Ground-state bootstrap of coupled anharmonic modes

On the whole of ℝ³, with ħ = 1, H = ½(p_x² + p_y² + p_z²) + V and
  V = −0.5x² + 0.5x⁴ − 0.5y² + 0.5y⁴ + 2z² + 0.5z⁴ − 0.25x²y² − 0.1x³z.
Bound the ground energy E₀ on both sides.

Bounds, including derived ones, are rounded outwards (lower ones down, upper ones up). Widths, growth factors and percentages come from the printed numbers, and keep two significant digits.

The ground state is invariant under y → −y and (x, z) → (−x, −z). The partial derivatives of V are
  V_x = 2x³ − 0.3x²z − 0.5xy² − x
  V_y = −0.5x²y + 2y³ − y
  V_z = −0.1x³ + 2z³ + 4z
Stationarity, ⟨[H, O]⟩ = 0, gives
  O = xp_x: ⟨p_x²⟩ = 2⟨x⁴⟩ − 0.3⟨x³z⟩ − 0.5⟨x²y²⟩ − ⟨x²⟩
  O = yp_y: ⟨p_y²⟩ = −0.5⟨x²y²⟩ + 2⟨y⁴⟩ − ⟨y²⟩
  O = zp_z: ⟨p_z²⟩ = −0.1⟨x³z⟩ + 2⟨z⁴⟩ + 4⟨z²⟩
  O = xp_z − zp_x: −0.1⟨x⁴⟩ − 2⟨x³z⟩ + 0.3⟨x²z²⟩ + 0.5⟨xy²z⟩ + 2⟨xz³⟩ + 5⟨xz⟩ = 0
So E₀ = ⟨ε⟩, with ε = 1.5x⁴ − 0.3x³z − 0.75x²y² + 1.5y⁴ + 1.5z⁴ − x² − y² + 4z².

Every state has ⟨O†O⟩ ≥ 0, and the ground state also has ⟨O†[H, O]⟩ ≥ 0, as O cannot lower its energy. For O = ∂_x + W, with a polynomial W, these are ⟨P⟩ ≥ 0 and ⟨N⟩ ≥ 0, where
  P = xV_x + W² − W_x, N = ½V_xx − 2WV_x + 0.5|∇W|², and likewise in the other variables.

From below:
  O = ∂_x + 0.6x: P₁ = 2x⁴ − 0.3x³z − 0.5x²y² − 0.64x² − 0.6
  O = ∂_y + 0.6y: P₂ = −0.5x²y² + 2y⁴ − 0.64y² − 0.6
  O = ∂_z + 2.1z: P₃ = −0.1x³z + 2z⁴ + 8.41z² − 2.1
  ε − 0.5P₁ − 0.5P₂ − 0.5P₃ = 0.5x⁴ − 0.1x³z − 0.25x²y² + 0.5y⁴ + 0.5z⁴ − 0.68x² − 0.68y² − 0.205z² + 1.65
This equals 0.94 + vᵀGv, where the positive pivots of G's Gaussian elimination show that it is a sum of squares:
  v = (z², y², xz, x², 1), G = [0.5, 0, 0, −0.05, −0.1025; 0, 0.5, 0, −0.125, −0.34; 0, 0, 0.1, −0.05, 0; −0.05, −0.125, −0.05, 0.5, −0.34; −0.1025, −0.34, 0, −0.34, 0.71], pivots ≈ 0.50, 0.50, 0.10, 0.44, 0.026
Hence E₀ ≥ 0.94.

From above:
  O = ∂_x + 2.5x: N₄ = −10x⁴ + 1.5x³z + 2.5x²y² + 8x² − 0.3xz − 0.25y² + 2.625
  O = ∂_y + 2.5y: N₅ = 2.5x²y² − 10y⁴ − 0.25x² + 8y² + 2.625
  O = ∂_z + 2.4z: N₆ = 0.48x³z − 9.6z⁴ − 16.2z² + 4.88
  −ε − 0.17N₄ − 0.16N₅ − 0.23N₆ = 0.2x⁴ − 0.0654x³z − 0.075x²y² + 0.1y⁴ + 0.708z⁴ − 0.32x² + 0.051xz − 0.2375y² − 0.274z² − 1.98865
This equals −2.42 + vᵀGv:
  v = (z², y², xz, x², 1), G = [0.708, 0, 0, −0.02, −0.137; 0, 0.1, 0, −0.0375, −0.11875; 0, 0, 0.04, −0.0327, 0.0255; −0.02, −0.0375, −0.0327, 0.2, −0.16; −0.137, −0.11875, 0.0255, −0.16, 0.43135], pivots ≈ 0.71, 0.10, 0.040, 0.16, 0.026
Hence E₀ ≤ 2.42.

Give weight 1 to x, y and z and weight 2 to each momentum. Both conditions, for all O up to a total weight, and stationarity, for products of two such O, form a semidefinite program in the moments. Its least and greatest ⟨H⟩ bound E₀, and its duals are checked exactly. The width between the bounds is relative to the zero-point energy, E₀ − min V ≈ 2.01.

constraints | free moments | lower | upper | width | seconds
⟨V⟩ with position moments only | 13 | −0.3338 | none | — | 0.03
weight 2, without ⟨O†[H, O]⟩ ≥ 0 | 12 | 1.01 | none | — | 0.05
weight 2 (13 operators) | 12 | 1.01 | 2.36 | 0.67 | 0.07
weight 3 (32 operators) | 32 | 1.668 | 1.82 | 0.076 | 0.2
weight 4 (71 operators) | 65 | 1.68090 | 1.6864 | 0.0027 | 1
weight 5 (140 operators) | 129 | 1.6810375 | 1.681061 | 1.2×10⁻⁵ | 10
weight 6 (259 operators) | 225 | 1.68103916 | 1.68103936 | 1.0×10⁻⁷ | 93

Trial states give E₀ ≤ 1.6831 (Hartree product) and E₀ ≤ 1.68103920 (24 oscillator states a variable). The bootstrap's upper bound passes the first at weight 5.

With constraints left out at weight 4, each bound's distance from the opposite end of the best interval, [1.68103916, 1.68103920], grows by the factor in brackets:

restriction | lower | upper
momenta appear in no product | 1.661 (×140) | 2.36 (×130)
⟨O†[H, O]⟩ ≥ 0 only to weight 3, stationarity kept | 1.668 (×94) | 1.82 (×26)
⟨O†O⟩ only to weight 3 | 1.668 (×94) | 1.762 (×15)
no O of weight 4 acts on z | 1.68080 (×1.7) | 1.6888 (×1.4)

The same constraints bound other means. The further columns are uncertified.

mean of | certified at weight 4 | a loose optimum at weight 2, without ⟨O†[H, O]⟩ ≥ 0 | Hartree product state
x² | [0.4754, 0.4833] | 0.8839 | 0.48
y² | [0.4745, 0.4826] | 0.88 | 0.48
z² | [0.21825, 0.21828] | 0.24 | 0.22
x²y² | [0.2364, 0.2463] | 0.78 | 0.23
y²z² | [0.1035, 0.1054] | 0.21 | 0.10
xz | [0.00739, 0.00752] | 0.014 | 0 within 10⁻⁴
x⁴ | [0.5792, 0.5868] | 0.7837 | 0.58
p_x² | [0.5608, 0.5653] | 0.28 | 0.56

The loose optimum has ⟨x⁴⟩/⟨x²⟩² = 1.00, while the true ratio is in [2.47, 2.60]. A Gaussian with variances 0.43, 0.43 and 0.22 gives E₀ ≤ 1.7407, above the best upper bound by 3.0% of the zero-point energy. The harmonic approximation min V + ½Σω, with min V ≈ −0.334 and ω ≈ 1.41, 1.82, 2.01, gives 2.286, which is provably too high.